Bounds on the lowest ²Σu⁺ and ⁴Σu⁺ levels of He₂H₂³⁺ (line with spacings R, 2R and R, R = 1.5 bohr)

Three electrons move in the continuum around fixed nuclei: He(1), H(1), H(2) and He(2) lie on a line in that order, with spacings R, 2R and R, where R = 1.5. In atomic units Ĥ = h₁ + h₂ + h₃ + 1/r₁₂ + 1/r₁₃ + 1/r₂₃, with h = −∇²/2 − 2/r_He(1) − 1/r_H(1) − 1/r_H(2) − 2/r_He(2). Energies omit the nuclear repulsion, 2·2/1.5 + 1/3 + 2·2/4.5 + 4/6 ≈ 4.556. The point group is D∞h, of whose rotations about the z axis only multiples of 45° are used to sort the states. In each of the sectors ²Σu⁺ (transforming like z) and ⁴Σu⁺, the levels are E₀ ≤ E₁ ≤ …, with each multiplet counted once. Enclose E₀.

Bounds are rounded outwards (lower ones and ρ down, upper ones up). Percentage gaps come from the printed numbers.

The simplest bound unites the centres. With the hydrogen-like g_A = −∇²/2 − 6/r_A, h = (1/3)g_He(1) + (1/6)g_H(1) + (1/6)g_H(2) + (1/3)g_He(2), so dropping the repulsion and filling each g's shells gives at least −40.5 for doublets (1s² 2s) and −27 for quartets (1s 2s 2p). The states of h below −0.89 are counted by the eigenvalues above 1 of its Birman–Schwinger kernel. Expanding that in 2024 Sturmians, with a bound on the rest, shows that eigenvalue number 24 is at most 0.978, so there are only 23: 5×σg + 4×σu + 3×πu + 2×πg + δg + δu. Gaussian orbitals |i⟩ approximate those, and πg + 3×σg + 2×σu + 2×πu more allow for correlation. Bounds on their residuals prove h ≥ Σ eᵢ|i⟩⟨i| − 0.89(1 − P), where P projects on all 34. These are the main ones used below, with their radius about the centre of charge, their mean inverse distance from each kind of centre (which shows where they sit) and their e:

orbital | √⟨r²⟩ | ⟨1/r_He(1)⟩ | ⟨1/r_H(1)⟩ | e
1σg | 2.94 | 1.04 | 0.51 | −3.2738
1σu | 2.95 | 1.05 | 0.51 | −3.2712
2σg | 2.00 | 0.48 | 0.73 | −2.2346
2σu | 2.27 | 0.54 | 0.79 | −2.0399
1πu | 2.8 | 0.36 | 0.42 | −1.6131
1πg | 3.2 | 0.40 | 0.40 | −1.5236
3σg | 3.6 | 0.35 | 0.41 | −1.3965
4σg | 3.0 | 0.41 | 0.45 | −1.1943
5σg | 4.3 | 0.34 | 0.32 | −1.1170
1δg | 3.6 | 0.26 | 0.31 | −1.0922

Without repulsion a configuration has its bare energy, the sum of its e. Bazley's projection restores part of the repulsion: by Cauchy–Schwarz, 1/r₁₂ is at least the operator that is (Q r₁₂ Q)⁻¹ on a set Q of orbital pairs and 0 elsewhere. One use of it is to split Ĥ into pairs, as half the sum of hᵢ + hⱼ + 2/rᵢⱼ. Each term is then above −6.188 (³Σu⁺) as a triplet and −6.188 (¹Σg⁺) as a singlet. That gives (3/4)(−6.188 − 6.188) ≥ −9.282 for doublets, which have on average 3/2 pairs of each kind, and (3/2)(−6.188) ≥ −9.282 for quartets, whose three pairs are all triplets. With the three projected repulsions kept together, a state with an electron outside P is only known to lie above the other two electrons' bound plus that electron's −0.89. That is a ceiling on the bounds, at −6.366 − 0.89 = −7.256 for doublets and −6.366 − 0.89 = −7.256 for quartets. With all pairs in Q, the sectors with the lowest bounds are:

sector | lowest configuration | bare | configurations | E₀ ≥
²Σu⁺ | (1σg)² 1σu | −3.2738 − 3.2738 − 3.2712 = −9.8188 | 990 | −8.481
²Σg⁺ | 1σg (1σu)² | −3.2738 − 3.2712 − 3.2712 = −9.8162 | 1000 | −8.471
²Πu | (1σg)² 1πu | −3.2738 − 3.2738 − 1.6131 = −8.1607 | 1304 | −7.326
²Πg | 1σg 1σu 1πu | −3.2738 − 3.2712 − 1.6131 = −8.1581 | 1288 | −7.313
²Δg | (1σg)² 1δg | −3.2738 − 3.2738 − 1.0922 = −7.6398 | 781 | ceiling
⁴Σu⁺ | 1σg 1σu 2σg | −3.2738 − 3.2712 − 2.2346 = −8.7796 | 422 | −7.864
⁴Σg⁺ | 1σg 1σu 2σu | −3.2738 − 3.2712 − 2.0399 = −8.5849 | 404 | −7.625
⁴Πg | 1σg 1σu 1πu | −3.2738 − 3.2712 − 1.6131 = −8.1581 | 611 | −7.332
⁴Πu | 1σg 1σu 1πg | −3.2738 − 3.2712 − 1.5236 = −8.0686 | 597 | ceiling
⁴Δu | 1σg 1σu 1δg | −3.2738 − 3.2712 − 1.0922 = −7.6372 | 354 | ceiling

The next bare energies in ²Σu⁺ are 1σg 1σu 2σg at −8.7796, (1σg)² 2σu at −8.5875 and (1σu)² 2σu at −8.5823. The next bare energies in ⁴Σu⁺ are 1σg 1σu 3σg at −7.9415, 1σg 1σu 4σg at −7.7393 and 1σg 1σu 5σg at −7.6620. With Q limited to pairs of the lowest orbitals (32 s in all), the ceiling and the first two levels' bounds are:

orbitals | ²Σu⁺ ceiling | E₀ ≥ | E₁ ≥ | ⁴Σu⁺ ceiling | E₀ ≥ | E₁ ≥
2 | −7.260 | −8.604 | −8.587 | −7.260 | −8.604 | −7.766
3 | −7.258 | −8.579 | −8.408 | −7.258 | −7.990 | −7.765
4 | −7.257 | −8.561 | −7.813 | −7.257 | −7.888 | −7.764
8 | −7.257 | −8.557 | −7.812 | −7.257 | −7.888 | −7.764
11 | −7.257 | −8.541 | −7.802 | −7.257 | −7.880 | −7.484
23 | −7.257 | −8.533 | −7.797 | −7.257 | −7.877 | ceiling
29 | −7.256 | −8.509 | −7.792 | −7.256 | −7.872 | ceiling
34 | −7.256 | −8.481 | −7.778 | −7.256 | −7.864 | ceiling

For a normalized ψ of K symmetrized correlated Gaussians, λ = ⟨Ĥ⟩ is an upper bound and r = (Ĥ − λ)ψ is the residual. If λ < ρ ≤ E₁, then (Ĥ − E₀)(Ĥ − ρ) ≥ 0, which gives Temple's E₀ ≥ λ − ‖r‖²/(ρ − λ). Even with half its kinetic energy, h is certified to stay above −6.9. So with T the electrons' kinetic energy and any s > 0, Ĥ + c ≥ (T + s)/2 for c = 20.7 + s/2. Dividing the product by Ĥ + c discounts the residual's short wavelengths, and gives the weighted bound E₀ ≥ λ − μ(ρ + c)/(ρ − λ) for a certified μ ≥ 2⟨r|(T + s)⁻¹|r⟩. Both norms are rounded up far enough to cover the rounding of λ.

²Σu⁺ has ρ = −7.778, s = 5 and c = 23.2:

K | λ | ‖r‖² | μ | Temple's bound | weighted bound | seconds
4 | −8.229 | 9.58 | 0.225 | −29.5 | −15.923 | 0.1
8 | −8.337 | 7.36 | 0.106 | −21.6 | −11.262 | 0.3
16 | −8.381 | 5.22 | 0.0452 | −17.04 | −9.538 | 0.8
32 | −8.401 | 3.15 | 0.0148 | −13.46 | −8.768 | 3.1
64 | −8.4075 | 1.93 | 0.00378 | −11.48 | −8.5002 | 11
128 | −8.4090 | 0.860 | 0.000860 | −9.78 | −8.4301 | 44
256 | −8.40940 | 0.413 | 0.000155 | −9.064 | −8.41319 | 160

In the last row ρ − λ = 0.63140, so the weighted bound subtracts 0.000155·15.422/0.63140 ≤ 0.00379.

⁴Σu⁺ has ρ = −7.256, s = 5 and c = 23.2:

K | λ | ‖r‖² | μ | Temple's bound | weighted bound | seconds
4 | −7.728 | 6.11 | 0.123 | −20.7 | −11.883 | 0.1
8 | −7.795 | 5.37 | 0.0722 | −17.76 | −9.931 | 0.3
16 | −7.831 | 3.75 | 0.0300 | −14.36 | −8.663 | 0.7
32 | −7.845 | 2.14 | 0.00971 | −11.48 | −8.108 | 2.3
64 | −7.8496 | 1.23 | 0.00250 | −9.93 | −7.9168 | 9.5
128 | −7.8506 | 0.701 | 0.000534 | −9.03 | −7.8650 | 36
256 | −7.85088 | 0.301 | 8.81×10⁻⁵ | −8.357 | −7.85325 | 160

In the last row ρ − λ = 0.59488, so the weighted bound subtracts 8.81×10⁻⁵·15.944/0.59488 ≤ 0.00237.

Here are the lower bounds together. In brackets is each one's gap to the best upper bound, relative to the ionization energy (the ion's ground energy, from a separate trial function, less this level's upper bound: −6.364 + 8.409 = 2.045 for ²Σu⁺) and the mean electron repulsion (0.904 for ⁴Σu⁺).

method | ²Σu⁺ | ⁴Σu⁺
united centres | −40.5 (1569%) | −27 (2118%)
bare | −9.8188 (69%) | −8.7796 (103%)
pairs | −9.282 (43%) | −9.282 (158%)
Bazley, 34 orbitals | −8.481 (3.5%) | −7.864 (1.5%)
Temple | −9.064 (32%) | −8.357 (56%)
weighted | −8.41319 (0.19%) | −7.85325 (0.26%)
E₀ ∈ | [−8.41319, −8.40940] | [−7.85325, −7.85088]

⁴Σu⁺ − ²Σu⁺ is in [0.55615, 0.56231], and the first row whose bound on ⁴Σu⁺ proves that order is "Bazley, 34 orbitals". Adding at least 4.555 for the centres puts ²Σu⁺ above −3.859, at least 0.988 above separated ground-state He + He⁺ + H⁺ + H⁺ (at most −(2 − 5/16)² − 2 ≤ −4.847, by a screened 1s² trial function). Adding at least 4.555 for the centres puts ⁴Σu⁺ above −3.299, at least 1.201 above separated ground-state He⁺ + He⁺ + H + H⁺ (−2 − 2 − 1/2 = −4.5). With only ²Σg⁺ ≥ −8.471 from Bazley's projection, this does not prove ²Σu⁺ to be the lowest doublet. The lowest quartet is ⁴Σu⁺, as the same methods give ⁴Σg⁺ ≥ −7.625, ⁴Πg ≥ −7.332 and at least −7.256 in every other sector. The last trial functions have these means, which are not bounds (Σ runs over the electrons or their pairs, and equivalent centres are averaged):

state | kinetic energy | r₁₂ | Σ1/rᵢⱼ | Σ1/r_He(1) | Σ1/r_H(1)
²Σu⁺ | 4.821 | 4.22 | 1.266 | 2.838 | 1.572
⁴Σu⁺ | 4.793 | 4.16 | 0.904 | 2.548 | 1.678